Casimir inequalities for a spin-(½, 2, ½, ½) Heisenberg strip with four sites, one triangle and one pendant spin per cell

Each cell n ∈ ℤ has spins aₙ, bₙ, cₙ and dₙ of lengths ½, 2, ½ and ½ (ħ = 1), and

H = Σₙ [aₙ·bₙ + bₙ·cₙ + aₙ·cₙ + bₙ·dₙ + cₙ·aₙ₊₁].

Bound the ground-state energy per cell, e, in exact rationals by adding angular momenta.

Bounds and percentage ranges are rounded outwards (lower ends down, upper ends up), but a fraction's decimal after ≈ is rounded to the nearest. The gap and percentages come from the printed bounds.

Averaged over n, let x = ⟨aₙ·bₙ + bₙ·cₙ⟩/2, y = ⟨aₙ·cₙ⟩, z = ⟨bₙ·dₙ⟩ and u = ⟨cₙ·aₙ₊₁⟩, so that e = 2x + y + z + u. A block here is two groups of spins, with one coupling inside each and one between them. The pairs in a group of total length A add up to [A(A + 1) − Σs(s + 1)]/2, and groups of lengths A ≥ B have a scalar product in [−B(A + 1), AB]. A block's lowest level, averaged over its images under the lattice's symmetries, is a linear inequality on the means, and a linear program combines these.

Single bonds give x ≥ −3/2, y ≥ −3/4, z ≥ −3/2 and u ≥ −3/4, so e ≥ −3 − 3/4 − 3/2 − 3/4 = −6.

Blocks of three spins:
- With a₁ + c₁ of length 0 or 1, b₁·(a₁ + c₁) + 3 a₁·c₁ is at least 0 − 9/4 = −9/4 or −3 + 3/4 = −9/4, so 2x + 3y ≥ −9/4 (the last optimum had −21/4).
- c₁·(b₁ + a₂) ≥ −½×(5/2 + 1), so x + u ≥ −7/4 (was −9/4).
Then e = (1/3)x + (1/3)(2x + 3y) + (x + u) + z ≥ −1/2 − 3/4 − 7/4 − 3/2 = −9/2 = −4.5. An optimal point is x = −3/2, y = 1/4, z = −3/2, u = −1/4. Such blocks of four, five or six gain nothing in x, y, z and u alone.

All two-group blocks of up to six among seven consecutive spins (ordered a₁, b₁, c₁, d₁, a₂, …), with 17 unknowns, stay at −9/2.

From above, take products of blocks in which two groups at full length are coupled to their least total spin. The projection theorem gives the moments, and a bond between blocks has their product. Periods of 1 and 2 cells were searched.
- Single spins, repeated every two cells: point a₁, c₁, d₁, b₂ up and b₁, a₂, c₂, d₂ down. Then x = −1, y = 1/4, z = −1 and u = −1/4, so e ≤ −3.
- Pairs, repeated every two cells: couple b₁ with a₁ to total spin 3/2, pointing up, so that ⟨a₁·b₁⟩ = −3/2, ⟨bᶻ₁⟩ = 9/5 and ⟨aᶻ₁⟩ = −3/10; likewise b₂ with c₂, pointing down; point a₂, d₂ up and c₁, d₁ down. Then x = (−2×3/2 − 2×9/10)/4 = −6/5, y = 3/20, z = −9/10 and u = (−1/4 − 9/100)/2 = −17/100, so e ≤ −83/25 = −3.32.
- Up to five spins, repeated every two cells: couple b₁ with a₁ + c₁ + d₁ (spin 3/2) to total spin ½, pointing up, so that, for example, ⟨a₁·b₁⟩ = −3/2, ⟨bᶻ₁⟩ = 1 and ⟨aᶻ₁⟩ = −1/6; likewise b₂ with a₂ + c₂ + d₂, pointing down. Then x = −3/2, y = 1/4, z = −3/2 and u = −1/36, so e ≤ −77/18 ≈ −4.2778.

Numerically, locally translation-invariant density matrices on 9 spins certify e ≥ −4.393 (1 s for the best cluster tried), and a matrix-product state of bond dimension 32 certifies e ≤ −4.368 (2 s). The gap between the rational bounds −9/2 and −77/18 is 0.222, about 5.1% of |e| ≈ 4.368. By the numerical bounds, the rational lower bound's own error is 48 to 60% of that gap.

The matrix-product state has x = −1.4569, y = 0.2373, z = −1.4984 and u = −0.1938 (uncertified). Its excess over −9/2 is the sum of each inequality's slack times its multiplier:

inequality | slack | multiplier | product
x ≥ −3/2 | 0.0431 | 1/3 | 0.0144
2x + 3y ≥ −9/4 | 0.0481 | 1/3 | 0.0160
x + u ≥ −7/4 | 0.0993 | 1 | 0.0993
z ≥ −3/2 | 0.0016 | 1 | 0.0016

These products, from the rounded means, add up to 0.1313.

With coupling J on the u bonds, e = 2x + y + z + Ju. The inequalities above give:

J | optimal x, y, z, u | e ≥
0 to 4/3 | −3/2, 1/4, −3/2, −1/4 | −17/4 − (1/4)J
4/3 to 4 | −1, −1/12, −3/2, −3/4 | −43/12 − (3/4)J